Eight neutrons in the 0j15/2 shell with a schematic force: bounds on the lowest I = 0 level

Eight neutrons occupy one j = 15/2 orbit, a finite basis of 16 states. In MeV,
H = −3 n₀ + 3 n₂ − n₄ − 3 n₆ − 2 n₈ − 2 n₁₀ + 2 n₁₂ − n₁₄,
where n_J counts the pairs of angular momentum J = 0, 2, …, 14. Bound E, the lowest of the seven levels with total spin I = 0.

Bounds are rounded outwards (lower ones down, upper ones up), and the certificate's collected terms down. Gaps and percentages come from the printed numbers.

⟨H⟩ depends only on the mean n_J ≥ 0, so minimizing it under any conditions that every state obeys bounds E from below. There are 8·7/2 = 28 pairs, so E ≥ 28·(−3) = −84. Written as a sum over pairs, I² fixes X = 6 n₂ + 20 n₄ + 42 n₆ + 72 n₈ + 110 n₁₀ + 156 n₁₂ + 210 n₁₄ at I(I + 1) + 8·6·j(j + 1) = 3060. These sum rules give −61.58, at n₆ = 235/14 and n₁₄ = 157/14.

The square of the rank-k multipole operator (k = 2, …, 15) can't be negative. Recoupled into pairs, it is G_k = 8 + 2 Σ R_k(J) n_J ≥ 0, with R_k(J) = −16{15/2 15/2 J; 15/2 15/2 k} (a 6j symbol). With v particles unpaired (the seniority), the quasi-spin Casimir gives n₀ = (8 − v)(10 − v)/32. The levels divide into 1 with v = 0, 2 with v = 4, 3 with v = 6 and 1 with v = 8, so n₀ ≤ 5/2.

Of these 15 inequalities the minimum violates five. Each step imposes the violated one that raises the bound most. Only the closest runners-up are named, and bounds come from the unrounded minima.
1. G₁₃ ≈ 8 − 2 n₀ + 0.4471 n₂ + 0.474 n₄ − 0.7567 n₆ − 0.5047 n₈ − 0.0927 n₁₀ − 0.0054 n₁₂ − 0.0001 n₁₄ is −4.70 there. Imposing G₁₃ ≥ 0 gives E ≥ −59.07, at n₆ ≈ 8.96, n₁₀ ≈ 13.15 and n₁₄ ≈ 5.89. In its place, G₄ (which was −17) would give −59.49, G₇ (which was −6.3) would give −60.12 and G₁₄ (which was −2.4) would give −61.15.
2. G₁₀ = 8 + (1560090 n₀ − 747270 n₂ + 527850 n₄ − 449190 n₆ + 474810 n₈ − 515014 n₁₀ − 244902 n₁₂ − 12054 n₁₄)/780045 is −5.93 there. Imposing G₁₀ ≥ 0 gives E ≥ −56.17, at n₆ ≈ 5.827, n₈ ≈ 5.000, n₁₀ ≈ 11.511 and n₁₄ ≈ 5.662. In its place, G₆ (which was −2.5) would give −57.25.
3. G₂ = 8 + (3570 n₀ + 3074 n₂ + 2010 n₄ + 602 n₆ − 798 n₈ − 1710 n₁₀ − 1526 n₁₂ + 490 n₁₄)/1785 is −1.74 there. Imposing G₂ ≥ 0 gives E ≥ −56.08, at n₄ ≈ 0.279, n₆ ≈ 6.49, n₈ ≈ 4.42, n₁₀ ≈ 10.67 and n₁₄ ≈ 6.15. In its place, G₅ (which was −0.73) would give −56.08.
Now all 15 hold. For a certificate, subtract the conditions with rounded multipliers, collect terms, and give all 28 pairs the lowest coefficient:
H ≥ H − 1.165 G₁₃ − 0.5058 G₁₀ − 0.05414 G₂ − 0.004992 (X − 3060)
≥ 1.4760 − 1.7899 n₀ + 2.8405 n₂ − 2.0554 n₄ − 2.0552 n₆ − 2.0552 n₈ − 2.0553 n₁₀ + 1.4326 n₁₂ − 2.0553 n₁₄
≥ 1.4760 − 28·2.0554 ≥ −56.08.
Leaving out one group at a time, the linear program falls to −59.24 without the odd-rank G_k and to −59.07 without the even-rank G_k, and can spare seniority.

Trial states in this sector bound E from above. The one of seniority 0, with n_J ≈ 2.50, 1.07, 1.93, 2.79, 3.64, 4.50, 5.36, 6.21, gives E ≤ −26.35. One of greatest G₂, with n_J ≈ 1.82, 0.80, 3.50, 3.49, 3.26, 3.43, 4.22, 7.47, gives E ≤ −29.44. The best I = 0 vector in 526 determinants (40 ms), with n_J ≈ 1.03, 0.65, 2.21, 5.13, 2.49, 6.73, 3.17, 6.58, gives E ≤ −37.42. The best vector's excess of 18.66 MeV over −56.08 comes from the certificate's terms (multiplier times value in the unrounded state), led by 3.488·3.17 for n₁₂ (59%), 4.8959·0.651 for n₂ (17%), 0.5058·3.95 for G₁₀ (11%), 1.165·1.50 for G₁₃ (9%) and 0.05414·6.94 for G₂ (2%).

For O of the form a†a†a† (T1) or a†a†a (T2), the three-body terms of O†O + OO† ≥ 0 cancel, which leaves 40 matrix conditions on the n_J, of size ≤ 8. Step 3 violates 27, above all T2 at rank 11/2. That one implies −81 n₀ + 60 n₂ + 152 n₄ − 13 n₆ − 21 n₈ − n₁₀ + 37 n₁₂ − 26 n₁₄ ≥ 0, where step 3 has −305, and this cut alone gives −51.76. With all 40, a minimum (uncertified) has n_J ≈ 0.38, 0.45, 1.65, 5.38, 3.37, 8.26, 2.58, 5.93.
conditions | E ≥ | gap | time
sum rules | −61.58 | 149% | <1 ms
linear program | −56.08 | 115% | 2 ms
+ T1 | −43.63 | 38% | 30 ms
+ T2 | −41.61 | 26% | 80 ms
Gaps to the upper bound are shares of the 16.19 MeV of binding below −21.23, the mean energy of all states. So −41.61 ≤ E ≤ −37.42 MeV, with the lower bound from the T2 row, whose own certificate isn't printed.

Nearby spins have these numbers of levels, two lower bounds and upper bound.
I | levels | linear program | + T1, T2 | E ≤
0 | 7 | −56.08 | −41.61 | −37.42
1 | 4 | −56.07 | −41.56 | −27.24
2 | 16 | −56.05 | −41.86 | −35.43
3 | 13 | −56.01 | −41.87 | −33.12
4 | 25 | −55.97 | −41.74 | −36.09
5 | 21 | −55.91 | −41.53 | −33.91
6 | 31 | −55.84 | −41.29 | −37.42
7 | 26 | −55.75 | −40.99 | −32.32
The ground state lies at or below −37.42. Run on all 32 possible spins, listed or not, the linear program leaves I ≤ 27 for it, the least bound among the rest being −36.76 at I = 28. Adding T1 and T2 leaves I ≤ 14, the least bound among the rest being −37.11 at I = 15.